Spin conditions in density-matrix bounds: the pentadienyl radical (C₅H₇), (5e, 5o)

The model geometry is planar C2v, with these bond lengths in Å: C1–C2, C4–C5 1.35; C2–C3, C3–C4 1.40; C1–H1, C5–H6 1.08; C1–H2, C5–H7 1.08; C2–H3, C4–H5 1.08; C3–H4 1.08. Angles: C4–C3–C2 124°, C1–C2–C3 124°, H3–C2–C3 117°, H1–C1–C2 121°, H2–C1–C2 122°. Dihedrals: C4–C3–C2–C1 180°, H1–C1–C2–C3 0°. H is the Coulomb Hamiltonian of 5 electrons in the 5 natural orbitals of a ²B₁ CASSCF/cc-pVDZ solution, with 16 inner orbitals (9 a₁, 7 b₂) kept full. This finite model is defined by its integrals in double precision, and its lower bounds say nothing about the continuum.

Orbitals (C2v labels; main atomic weights):
1 (b₁): π(C–C); C2/C4 2p 50%, C3 2p 27%
2 (a₂): π(C1–C2, C4–C5); C1/C5 2p 50%, C2/C4 2p 49%
3 (b₁): nonbonding π; C1/C5 2p 55%, C3 2p 43%
4 (a₂): π*(C1–C2, C4–C5); C2/C4 2p 50%, C1/C5 2p 49%
5 (b₁): π*(C–C); C2/C4 2p 50%, C3 2p 28%

The determinant Φ with occupations |22100⟩ and unpaired spins up lies at −193.3508 hartree. E is H's lowest doublet eigenvalue, in millihartree (mEh) from there, and −E will be called the correlation energy. How much does each way of imposing the spin tighten the lower bound, and can the bounds order the doublet and the quartet of this H?

Energy bounds are rounded outwards (lower ones down, upper ones up). The gaps and percentages that follow come from the printed numbers.

⟨H⟩ is linear in the one- and two-electron density matrices (the moments), so its minimum under conditions that every state obeys is a lower bound, here certified in interval arithmetic. The minimizing moments are called the optimum. With annihilators a, occupations n = a†a and their total N, ⟨B†B⟩ ≥ 0 for any linear combination B of monomials aa (D), a†a† (Q) or a†a (G). For aaa (T1) or a†aa (T2), the three-electron terms cancel in ⟨B†B + BB†⟩ ≥ 0. T2′ is ⟨B†B + CC†⟩ ≥ 0, where C is of type a†aa and B adds single annihilators to it.

Full CI (39 ²B₁ functions) gives a state Ψ with the leading weights |22100⟩ 0.872, |21110⟩ 0.048, |12101⟩ 0.023, |11111⟩ 0.017, |20120⟩ 0.016, |02102⟩ 0.0043 and occupations 1.934, 1.883, 1.001, 0.118, 0.063. Ψ proves E ≤ −70.042 and is numerically exact, so a lower bound's gap to that is its own slack. The lowest quartet (⁴B₁, led by |21110⟩ 0.791, |12101⟩ 0.110) is at most 122.043 and the lowest sextet (⁶B₁, led by |11111⟩ 1.00) is at most 402.4.

With only ⟨X(N − 5)⟩ = 0, for X = 1 or a†a, every spin is admitted. ⟨X(S_z − 1/2)⟩ = 0 admits every S ≥ 1/2. ⟨S²⟩ = 3/4 can also be put on spin-averaged moments. One can also fix ⟨S²⟩ together with any S_z of the doublet. In the top component, S_z = 1/2, which is Ψ's and has 3 ↑ and 2 ↓ electrons, ⟨S₋S₊⟩ = 3/4 − 1/2×3/2 = 0, so ⟨XS₊⟩ = 0 as well.

Lower bounds on E, with gaps over the correlation energy:
imposed | moments | DQG | DQG+T1 | DQG+T1+T2′ | seconds | ⟨S²⟩ at DQG
no spin | 106 | −79.47 (13%) | −71.541 (2.1%) | −70.264 (0.32%) | 0.1/0.2/0.5 | 0.52
S², averaged | 106 | −77.07 (10%) | −71.376 (1.9%) | −70.263 (0.32%) | 0.1/0.2/0.5 | 0.75
S_z = 1/2 alone | 249 | −72.40 (3.4%) | −70.151 (0.16%) | −70.049 (0.010%) | 0.2/0.2/1.4 | 0.75
S², S_z = 1/2, S₊ | 249 | −72.36 (3.3%) | −70.148 (0.15%) | −70.047 (0.0071%) | 0.2/0.4/1.6 | 0.75

The top component closes 67% of the averaged DQG gap.

Even in the top component, the DQG optimum violates T1, for example on orbitals 2 [π(C1–C2, C4–C5)], 3 [nonbonding π] and 4 [π*(C1–C2, C4–C5)]. Take B₁ = a₄↑a₂↓a₂↑ and B₂ = a₃↓a₃↑a₂↑ (braces are anticommutators).
rounded mean of | Ψ | DQG
{B₁†, B₁} = n₂↑n₂↓n₄↑ + (1−n₂↑)(1−n₂↓)(1−n₄↑) = 1 − n₂↑ − n₂↓ − n₄↑ + n₂↑n₂↓ + n₂↑n₄↑ + n₂↓n₄↑ | 0.0101 | 0.0066
{B₂†, B₂} = n₂↑n₃↑n₃↓ + (1−n₂↑)(1−n₃↑)(1−n₃↓) | 0.0023 | 0.0005
{B₁†, B₂} = [n₂↑ + (1−n₂↑)]a†₂↓a†₄↑a₃↓a₃↑ = a†₂↓a†₄↑a₃↓a₃↑ | −0.0024 | −0.0047
In the last column the cross term's size exceeds the Cauchy–Schwarz limit √(0.0066×0.0005) = 0.0018. For B = B₁ + 2B₂, ⟨B†B + BB†⟩ = 0.0066 + 4×0.0005 − 4×0.0047 = −0.0102, against 0.0097 in Ψ. Alone, this 2×2 block gives E ≥ −72.33, closing 1.3% of the gap.

There too, the DQG optimum violates T2, for example on orbitals 1 [π(C–C)], 2 [π(C1–C2, C4–C5)], 3 [nonbonding π], 4 [π*(C1–C2, C4–C5)] and 5 [π*(C–C)]. Take B₁ = a†₄↓a₃↑a₁↑, B₂ = a†₂↓a₅↑a₃↑ and B₃ = a†₃↓a₅↑a₄↑, with {B₁†, B₃} = 0.
rounded mean of | Ψ | DQG
{B₁†, B₁} = n₁↑n₃↑(1−n₄↓) + (1−n₁↑)(1−n₃↑)n₄↓ = n₄↓ + n₁↑n₃↑ − n₁↑n₄↓ − n₃↑n₄↓ | 0.8949 | 0.9026
{B₂†, B₂} = (1−n₂↓)n₃↑n₅↑ + n₂↓(1−n₃↑)(1−n₅↑) | 0.0108 | 0.0082
{B₃†, B₃} = (1−n₃↓)n₄↑n₅↑ + n₃↓(1−n₄↑)(1−n₅↑) | 0.0027 | 0.0032
{B₁†, B₂} = −[n₃↑ + (1−n₃↑)]a†₁↑a†₂↓a₅↑a₄↓ = −a†₁↑a†₂↓a₅↑a₄↓ | −0.0583 | −0.0655
{B₂†, B₃} = [n₅↑ + (1−n₅↑)]a†₃↑a†₃↓a₄↑a₂↓ = a†₃↑a†₃↓a₄↑a₂↓ | −0.0024 | −0.0047
For B = B₁ + 10B₂ + 10B₃, the last column gives ⟨B†B + BB†⟩ = 0.9026 + 100×0.0082 + 100×0.0032 − 20×0.0655 − 200×0.0047 = −0.2074, against 0.5989 in Ψ. Alone, this 3×3 block gives E ≥ −72.34, closing 0.9% of the gap.

With averaged moments, the DQG optimum violates T1, for example on orbitals 1 [π(C–C)], 2 [π(C1–C2, C4–C5)] and 5 [π*(C–C)]. Take B₁ = a₅↑a₂↓a₂↑ and B₂ = a₅↑a₁↓a₁↑.
rounded mean of | averaged Ψ | DQG
{B₁†, B₁} = n₂↑n₂↓n₅↑ + (1−n₂↑)(1−n₂↓)(1−n₅↑) = 1 − n₂↑ − n₂↓ − n₅↑ + n₂↑n₂↓ + n₂↑n₅↑ + n₂↓n₅↑ | 0.034 | 0.035
{B₂†, B₂} = n₁↑n₁↓n₅↑ + (1−n₁↑)(1−n₁↓)(1−n₅↑) | 0.008 | 0.001
{B₁†, B₂} = [n₅↑ + (1−n₅↑)]a†₂↑a†₂↓a₁↓a₁↑ = a†₂↑a†₂↓a₁↓a₁↑ | 0.010 | 0.016
In the last column the cross term's size exceeds the Cauchy–Schwarz limit √(0.035×0.001) = 0.006. For B = B₁ − 2B₂, ⟨B†B + BB†⟩ = 0.035 + 4×0.001 − 4×0.016 = −0.025, against 0.026 in the averaged Ψ.

The quartet is bounded with averaged moments and ⟨S²⟩ = 15/4. With the top component's bounds and the two trial energies, that encloses its height above the doublet.
conditions | quartet ≥ | at least | at most
DQG | 97.2 | 97.2 − (−70.042) = 167.242 | 122.043 − (−72.36) = 194.403
DQG+T1 | 105.51 | 105.51 − (−70.042) = 175.552 | 122.043 − (−70.148) = 192.191
DQG+T1+T2′ | 106.02 | 106.02 − (−70.042) = 176.062 | 122.043 − (−70.047) = 192.090
DQG proves that the doublet is the lower of the two in these orbitals, and the last rung pins the splitting to a width of 16.028, or 8.3% of the trial energies' difference.